Forces and potentials from energy bounds for ¹A₁ and ³B₂ in HeH₃³⁺ (T shape, R = 1.5 bohr)

Two electrons move in the continuum around fixed nuclei: H(1), H(2) and H(3) are each a distance R from He, with H(1) and H(2) opposite and H(3) at right angles to them, where R = 1.5. In atomic units Ĥ = h₁ + h₂ + 1/r₁₂, with h = −∇²/2 − 2/r_He − 1/r_H(1) − 1/r_H(2) − 1/r_H(3). Energies omit the nuclear repulsion, 3·2/1.5 + 2·1/2.121 + 1/3 ≈ 5.276. The point group is C2v, with He at (0, 0, −0.30), H(1) at (0, 1.50, −0.30), H(2) at (0, −1.50, −0.30) and H(3) at (0, 0, 1.20). In each of the sectors ¹A₁ (totally symmetric) and ³B₂ (transforming like y), the levels are E₀ ≤ E₁ ≤ …, with each multiplet counted once. What does an enclosure of E₀ prove about the exact state?

Bounds are rounded outwards (lower ones and ρ down, upper ones up), and the factor 2λ + 2c − s is rounded up. Relative widths come from the printed numbers.

Certified lower bounds on the levels of h include −4.023 (1a₁), −2.454 (1b₂), −2.368 (2a₁), −1.979 (3a₁), −1.342 (2b₂) and −1.151 (3b₂). Their sums bound the levels of Ĥ, as the repulsion is positive. Bazley's projection, 1/r₁₂ ≥ (Q r₁₂ Q)⁻¹ with Q spanned by the pairs of 43 orbitals, restores part of it:

sector | some low configurations without repulsion | Bazley's E₀ ≥ | Bazley's E₁ ≥
¹A₁ | (1a₁)² −8.046, 1a₁ 2a₁ −6.391, 1a₁ 3a₁ −6.002 | −6.988 | −5.663
³B₂ | 1a₁ 1b₂ −6.477, 1a₁ 2b₂ −5.365, 1a₁ 3b₂ −5.174 | −5.890 | −4.936

A normalized ψ of K correlated Gaussians has λ = ⟨Ĥ⟩ and r = (Ĥ − λ)ψ. Even with half its kinetic energy, h is certified to stay above −6.4. So with T the electrons' kinetic energy and any s > 0, Ĥ + c ≥ (T + s)/2 for c = 12.8 + s/2. Given ρ ≤ E₁ and μ ≥ ⟨r|(Ĥ + c)⁻¹|r⟩, the weighted Temple inequality bounds λ − E₀ by ε = μ(ρ + c)/(ρ − λ). Where Bazley's bound on E₀ is closer, ε is the distance to that. The part χ of ψ orthogonal to the exact state lies above ρ and has ⟨χ|Ĥ − E₀|χ⟩ ≤ ε, so ‖χ‖² ≤ b = ε/(ρ − λ) and ⟨χ|T|χ⟩ ≤ τ = 2ε + (2λ + 2c − s)b. By hydrogen's inequality ⟨χ|1/r|χ⟩ ≤ ‖χ‖‖∇χ‖, its 1/r₁₂ is at most √(bτ), and its Σ1/r over both electrons twice that. For an operator A ≥ 0, √⟨A⟩ obeys the triangle inequality, so the exact mean lies between the two values (√⟨ψ|A|ψ⟩ ± √⟨χ|A|χ⟩)², once the larger is divided by 1 − b. Each step is rounded outwards, with μ covering the rounding of λ, and each ± has one more unit in its last digit for the rounding of the root before it.

¹A₁ has ρ = −5.663, s = 2 and c = 13.8. Some smaller bases give:

K | λ | μ | ε | b | τ | √(T in ψ) ± √τ | exact T
32 | −6.9299 | 0.00169 | 0.0109 | 0.00861 | 0.123 | 1.768 ± 0.352 | [2.0, 4.6]
64 | −6.93053 | 0.000217 | 0.00140 | 0.00111 | 0.0159 | 1.768 ± 0.128 | [2.68, 3.60]
128 | −6.930613 | 2.41×10⁻⁵ | 0.000155 | 0.000123 | 0.00176 | 1.7680 ± 0.0421 | [2.97, 3.28]

At K = 256 (100 s), λ = −6.9306211 and μ = 2.81×10⁻⁶. Rounding up, ε = 0.0000181, b = 0.0000181/1.2676211 = 1.43×10⁻⁵, τ = 2·0.0000181 + 11.74·1.43×10⁻⁵ = 0.000205 and √(bτ) = 5.42×10⁻⁵.

A | mean in ψ | its root ± √(bound in χ) | exact mean | relative width
T | 3.12600 | 1.7680 ± 0.0145 | [3.07, 3.18] | 3.5%
1/r₁₂ | 0.986581 | 0.99327 ± 0.00738 | [0.971, 1.002] | 3.1%
Σ1/r_He | 3.43185 | 1.8525 ± 0.0106 | [3.392, 3.472] | 2.3%
Σ1/r_H(1) | 1.35837 | 1.1655 ± 0.0106 | [1.333, 1.384] | 3.8%
Σ1/r_H(3) | 1.46277 | 1.2095 ± 0.0106 | [1.437, 1.489] | 3.6%

³B₂ has ρ = −4.936, s = 2 and c = 13.8. Some smaller bases give:

K | λ | μ | ε | b | τ | √(T in ψ) ± √τ | exact T
32 | −5.8796 | 0.00156 | 0.0104 | 0.0111 | 0.175 | 1.738 ± 0.420 | [1.7, 4.8]
64 | −5.88023 | 0.000217 | 0.00204 | 0.00217 | 0.0342 | 1.738 ± 0.186 | [2.4, 3.8]
128 | −5.880300 | 2.69×10⁻⁵ | 0.000253 | 0.000268 | 0.00422 | 1.7377 ± 0.0651 | [2.79, 3.26]

At K = 256 (100 s), λ = −5.8803086 and μ = 4.12×10⁻⁶. Rounding up, ε = 0.0000387, b = 0.0000387/0.9443086 = 4.10×10⁻⁵, τ = 2·0.0000387 + 13.84·4.10×10⁻⁵ = 0.000645 and √(bτ) = 0.000163.

A | mean in ψ | its root ± √(bound in χ) | exact mean | relative width
T | 3.01974 | 1.7377 ± 0.0255 | [2.93, 3.11] | 6.0%
1/r₁₂ | 0.56707 | 0.7530 ± 0.0129 | [0.547, 0.587] | 7.1%
Σ1/r_He | 2.58755 | 1.6086 ± 0.0182 | [2.52, 2.65] | 5.0%
Σ1/r_H(1) | 1.53295 | 1.2381 ± 0.0182 | [1.488, 1.579] | 5.9%
Σ1/r_H(3) | 1.22612 | 1.1073 ± 0.0182 | [1.186, 1.267] | 6.6%

The total energy E is E₀ ∈ [λ − ε, λ] plus the centres' own [5.2761, 5.2762]. The virial theorem gives the force on a uniform stretch, −R dE/dR = E + ⟨T⟩:

state | E | E + ⟨T⟩ | dE/dR | the frame tends to
¹A₁ | [−1.6546, −1.6544] | [1.4154, 1.5256] | [−1.018, −0.943] | expand
³B₂ | [−0.6043, −0.6041] | [2.3257, 2.5059] | [−1.68, −1.55] | expand

The exact means are ordered (with overlapping ones in braces) as follows.
T: {³B₂, ¹A₁}
1/r₁₂: ³B₂ < ¹A₁
Σ1/r_He: ³B₂ < ¹A₁
Σ1/r_H(1): ¹A₁ < ³B₂
Σ1/r_H(3): ³B₂ < ¹A₁